From DQ towards DQG, one inequality at a time: HAlBH with B–H1 at 1.8 Å, (4e, 6o)

The model geometry is planar Cs, with these bond lengths in Å: Al–B 2.05; B–H1 1.21; Al–H2 1.60. Angles: H1–B–Al 141°, H2–Al–B 129°. Dihedral: H1–B–Al–H2 180°. From there B–H1 is set to 1.8 Å, the pieces moving rigidly. H is the Coulomb Hamiltonian of 4 electrons in the 6 natural orbitals of a ¹A′ CASSCF/cc-pVDZ solution, with 8 inner orbitals (7 a′, 1 a″) kept full. This finite model is defined by its integrals in double precision, and its lower bounds say nothing about the continuum.

Orbitals (Cs labels; main atomic weights; outer means beyond the valence shells):
1 (a′): σ(B–H1); H1 1s 51%, B 2p 36%
2 (a′): in-plane π(Al–B); Al 3p 36%, B 2p 35%
3 (a′): in-plane π*(Al–B); B 2p 50%, Al 3p 32%
4 (a′): σ*(B–H1); H1 1s 48%, B 2p 39%
5 (a″): π(Al–B); Al 3p 56%, B 2p 38%
6 (a″): partly outer

The determinant Φ with occupations |220000⟩ lies at −267.5333 hartree. E is H's lowest singlet eigenvalue, in millihartree (mEh) from there, and −E will be called the correlation energy. Starting from the DQ lower bound, how much does each short violated inequality of type G buy?

Energy bounds are rounded outwards (lower ones down, upper ones up). The gaps and percentages that follow come from the printed numbers.

⟨H⟩ is linear in the one- and two-electron density matrices (the moments), so its minimum under conditions that every state obeys is a lower bound, here certified in interval arithmetic. The minimizing moments are called the optimum. With annihilators a, occupations n = a†a and their total N, ⟨B†B⟩ ≥ 0 for any linear combination B of monomials aa (D), a†a† (Q) or a†a (G). The moments are spin-invariant, and obey the sum rules ⟨X(N − 4)⟩ = ⟨XS_z⟩ = 0 for X = 1 or a†a.

Full CI (57 ¹A′ functions) gives a state Ψ with the leading weights |220000⟩ 0.835, |202000⟩ 0.108, |020200⟩ 0.032, |200020⟩ 0.012, |002200⟩ 0.0045, |111100⟩ 0.0026 and occupations 1.914, 1.744, 0.231, 0.081, 0.026, 0.004. Ψ proves E ≤ −80.20 and is numerically exact, so a lower bound's gap to that is its own slack. DQ gives E ≥ −132.6, a gap of 65% of the correlation energy, and DQG gives E ≥ −82.40 (2.7%, in 0.09 s). Each step below finds a few monomials that expose a violation in the last optimum, imposes the condition on all their combinations (a small block of its matrix), and minimizes again. Progress is given as a share of the way from DQ to DQG. Moments are uncertified, and those of the DQ optimum include the occupations 1.792, 1.681, 0.239, 0.199, 0.084, 0.005.

Step 1. The optimum violates G on orbitals 1 [σ(B–H1)], 2 [in-plane π(Al–B)], 3 [in-plane π*(Al–B)] and 4 [σ*(B–H1)]. Take B₁ = a†₃↑a₂↑, B₂ = a†₂↓a₃↓ and B₃ = a†₁↑a₄↑.
rounded mean of | Ψ | DQ
B₁†B₁ = n₂↑(1−n₃↑) = n₂↑ − n₂↑n₃↑ | 0.871 | 0.839
B₂†B₂ = (1−n₂↓)n₃↓ = n₃↓ − n₂↓n₃↓ | 0.114 | 0.118
B₃†B₃ = (1−n₁↑)n₄↑ = n₄↑ − n₁↑n₄↑ | 0.039 | 0.099
B₁†B₂ = a†₂↑a₃↑a†₂↓a₃↓ = a†₂↑a†₂↓a₃↓a₃↑ | −0.313 | −0.320
B₁†B₃ = a†₂↑a₃↑a†₁↑a₄↑ = −a†₁↑a†₂↑a₄↑a₃↑ | 0.002 | 0.284
B₂†B₃ = a†₃↓a₂↓a†₁↑a₄↑ = −a†₁↑a†₃↓a₄↑a₂↓ | −0.001 | 0.013
For B = B₁ + 2B₂ − 2B₃, the last column gives ⟨B†B⟩ = 0.839 + 4×0.118 + 4×0.099 − 4×0.320 − 4×0.284 − 8×0.013 = −0.813, against 0.231 in Ψ. Then E ≥ −116.4, up by 16.2, and 32% of the way.

Step 2. The optimum violates G on orbitals 1 [σ(B–H1)] and 2 [in-plane π(Al–B)]. For B = a†₁↑a₂↓, B†B = (1−n₁↑)n₂↓ = n₂↓ − n₁↑n₂↓ has the mean 0.036 in Ψ, but −0.031 in that optimum. Then E ≥ −115.7, up by 0.7, and 34% of the way.

Step 3. The optimum violates G on orbitals 1 [σ(B–H1)], 2 [in-plane π(Al–B)], 3 [in-plane π*(Al–B)] and 4 [σ*(B–H1)]. Take B₁ = a†₃↓a₂↓, B₂ = a†₂↑a₃↑ and B₃ = a†₁↑a₄↑.
rounded mean of | Ψ | after step 2
B₁†B₁ = n₂↓(1−n₃↓) = n₂↓ − n₂↓n₃↓ | 0.871 | 0.843
B₂†B₂ = (1−n₂↑)n₃↑ = n₃↑ − n₂↑n₃↑ | 0.114 | 0.118
B₃†B₃ = (1−n₁↑)n₄↑ = n₄↑ − n₁↑n₄↑ | 0.039 | 0.111
B₁†B₂ = a†₂↓a₃↓a†₂↑a₃↑ = a†₂↑a†₂↓a₃↓a₃↑ | −0.313 | −0.227
B₁†B₃ = a†₂↓a₃↓a†₁↑a₄↑ = −a†₁↑a†₂↓a₄↑a₃↓ | 0.026 | 0.277
B₂†B₃ = a†₃↑a₂↑a†₁↑a₄↑ = −a†₁↑a†₃↑a₄↑a₂↑ | −0.014 | 0.036
For B = B₁ + 2B₂ − 2B₃, the last column gives ⟨B†B⟩ = 0.843 + 4×0.118 + 4×0.111 − 4×0.227 − 4×0.277 − 8×0.036 = −0.545, against 0.239 in Ψ. Then E ≥ −113.7, up by 2.0, and 38% of the way.

Step 4. The optimum violates G on orbitals 1 [σ(B–H1)], 2 [in-plane π(Al–B)], 3 [in-plane π*(Al–B)] and 4 [σ*(B–H1)]. Take B₁ = a†₄↓a₁↓, B₂ = a†₃↓a₂↓ and B₃ = a†₁↑a₄↑.
rounded mean of | Ψ | after step 3
B₁†B₁ = n₁↓(1−n₄↓) = n₁↓ − n₁↓n₄↓ | 0.956 | 0.905
B₂†B₂ = n₂↓(1−n₃↓) = n₂↓ − n₂↓n₃↓ | 0.871 | 0.870
B₃†B₃ = (1−n₁↑)n₄↑ = n₄↑ − n₁↑n₄↑ | 0.039 | 0.090
B₁†B₂ = a†₁↓a₄↓a†₃↓a₂↓ = −a†₁↓a†₃↓a₄↓a₂↓ | −0.014 | −0.032
B₁†B₃ = a†₁↓a₄↓a†₁↑a₄↑ = a†₁↑a†₁↓a₄↓a₄↑ | −0.188 | −0.247
B₂†B₃ = a†₂↓a₃↓a†₁↑a₄↑ = −a†₁↑a†₂↓a₄↑a₃↓ | 0.026 | 0.231
For B = B₁ − B₂ + 3B₃, the last column gives ⟨B†B⟩ = 0.905 + 0.870 + 9×0.090 + 2×0.032 − 6×0.247 − 6×0.231 = −0.219, against 0.922 in Ψ. Then E ≥ −112.2, up by 1.5, and 41% of the way.

Step 5. The optimum violates G on orbitals 1 [σ(B–H1)] and 5 [π(Al–B)]. For B = a†₁↑a₅↓, B†B = (1−n₁↑)n₅↓ = n₅↓ − n₁↑n₅↓ has the mean 0.001 in Ψ, but −0.029 in that optimum. Then E ≥ −111.8, up by 0.4, and 41% of the way.

Step 6. The optimum violates G on orbitals 1 [σ(B–H1)], 2 [in-plane π(Al–B)], 3 [in-plane π*(Al–B)] and 4 [σ*(B–H1)]. Take B₁ = a†₄↑a₃↓ and B₂ = a†₁↑a₂↓.
rounded mean of | Ψ | after step 5
B₁†B₁ = n₃↓(1−n₄↑) = n₃↓ − n₃↓n₄↑ | 0.108 | 0.018
B₂†B₂ = (1−n₁↑)n₂↓ = n₂↓ − n₁↑n₂↓ | 0.036 | 0.000
B₁†B₂ = a†₃↓a₄↑a†₁↑a₂↓ = a†₁↑a†₃↓a₄↑a₂↓ | 0.001 | 0.027
In the last column B₂ has a mean square of about zero, which by Cauchy–Schwarz leaves no room for such a cross term. For B = B₁ − B₂, ⟨B†B⟩ = 0.018 + 0.000 − 2×0.027 = −0.036, against 0.142 in Ψ. Then E ≥ −111.2, up by 0.6, and 43% of the way.

Step 7. The optimum violates G on orbitals 1 [σ(B–H1)] and 2 [in-plane π(Al–B)]. Take B₁ = a†₂↑a₂↓ and B₂ = a†₁↑a₂↓.
rounded mean of | Ψ | after step 6
B₁†B₁ = (1−n₂↑)n₂↓ = n₂↓ − n₂↑n₂↓ | 0.002 | 0.036
B₂†B₂ = (1−n₁↑)n₂↓ = n₂↓ − n₁↑n₂↓ | 0.036 | 0.006
B₁†B₂ = −n₂↓a†₁↑a₂↑ | 0.002 | 0.034
In the last column the cross term's size exceeds the Cauchy–Schwarz limit √(0.036×0.006) = 0.015. For B = B₁ − B₂, ⟨B†B⟩ = 0.036 + 0.006 − 2×0.034 = −0.026, against 0.034 in Ψ. Then E ≥ −111.0, up by 0.2, and 43% of the way.

Step 8. The optimum violates G on orbitals 1 [σ(B–H1)], 2 [in-plane π(Al–B)], 3 [in-plane π*(Al–B)] and 4 [σ*(B–H1)]. Take B₁ = a†₄↓a₁↓, B₂ = a†₃↓a₂↓ and B₃ = a†₂↑a₃↑.
rounded mean of | Ψ | after step 7
B₁†B₁ = n₁↓(1−n₄↓) = n₁↓ − n₁↓n₄↓ | 0.956 | 0.890
B₂†B₂ = n₂↓(1−n₃↓) = n₂↓ − n₂↓n₃↓ | 0.871 | 0.837
B₃†B₃ = (1−n₂↑)n₃↑ = n₃↑ − n₂↑n₃↑ | 0.114 | 0.102
B₁†B₂ = a†₁↓a₄↓a†₃↓a₂↓ = −a†₁↓a†₃↓a₄↓a₂↓ | −0.014 | −0.016
B₁†B₃ = a†₁↓a₄↓a†₂↑a₃↑ = −a†₁↓a†₂↑a₄↓a₃↑ | 0.026 | 0.208
B₂†B₃ = a†₂↓a₃↓a†₂↑a₃↑ = a†₂↑a†₂↓a₃↓a₃↑ | −0.313 | −0.234
For B = B₁ − B₂ − 4B₃, the last column gives ⟨B†B⟩ = 0.890 + 0.837 + 16×0.102 + 2×0.016 − 8×0.208 − 8×0.234 = −0.145, against 0.967 in Ψ. Then E ≥ −110.8, up by 0.2, and 43% of the way.

Step 9. The optimum violates G on orbitals 1 [σ(B–H1)], 2 [in-plane π(Al–B)], 3 [in-plane π*(Al–B)] and 4 [σ*(B–H1)]. Take B₁ = a†₃↑a₁↓, B₂ = a†₂↑a₄↓ and B₃ = a†₃↑a₄↓.
rounded mean of | Ψ | after step 8
B₁†B₁ = n₁↓(1−n₃↑) = n₁↓ − n₁↓n₃↑ | 0.848 | 0.847
B₂†B₂ = (1−n₂↑)n₄↓ = n₄↓ − n₂↑n₄↓ | 0.007 | 0.062
B₃†B₃ = (1−n₃↑)n₄↓ = n₄↓ − n₃↑n₄↓ | 0.034 | 0.017
B₁†B₂ = a†₁↓a₃↑a†₂↑a₄↓ = a†₁↓a†₂↑a₄↓a₃↑ | −0.026 | −0.197
B₁†B₃ = (1 − n₃↑)a†₁↓a₄↓ | −0.001 | −0.030
B₂†B₃ = −n₄↓a†₃↑a₂↑ | 0.001 | 0.033
For B = B₁ + 4B₂ − 4B₃, the last column gives ⟨B†B⟩ = 0.847 + 16×0.062 + 16×0.017 − 8×0.197 + 8×0.030 − 32×0.033 = −0.281, against 1.272 in Ψ. Then E ≥ −110.7, up by 0.1, and 44% of the way.

Step 10. The optimum violates G on orbitals 1 [σ(B–H1)], 4 [σ*(B–H1)] and 5 [π(Al–B)]. Take B₁ = a†₄↑a₅↓ and B₂ = a†₁↑a₅↓.
rounded mean of | Ψ | after step 9
B₁†B₁ = (1−n₄↑)n₅↓ = n₅↓ − n₄↑n₅↓ | 0.012 | 0.038
B₂†B₂ = (1−n₁↑)n₅↓ = n₅↓ − n₁↑n₅↓ | 0.001 | 0.000
B₁†B₂ = −n₅↓a†₁↑a₄↑ | 0.000 | 0.019
In the last column B₂ has a mean square of about zero, which by Cauchy–Schwarz leaves no room for such a cross term. For B = B₁ − 2B₂, ⟨B†B⟩ = 0.038 + 4×0.000 − 4×0.019 = −0.038, against 0.016 in Ψ. Then E ≥ −110.7, with no visible gain.

Some later steps, taken in the same way:
step | type | the block's lowest eigenvalue | E ≥ | of the way | gap over −E
15 | G | −0.00071 | −110.2 | 45% | 37%
20 | G | −0.00038 | −110.0 | 45% | 37%
25 | G | −0.000007 | −109.9 | 45% | 37%

At step 10, withdrawing the block of step 1, 2, 3, 4, 5, 6, 7, 8, 9 or 10 would cost 8.8, under 0.1, 1.4, 1.3, under 0.1, under 0.1, 0.2, 0.2, 0.1 or under 0.1 mEh. After step 25 the search finds nothing more to add. After step 25, the whole matrix still has an eigenvalue of −0.28 in G.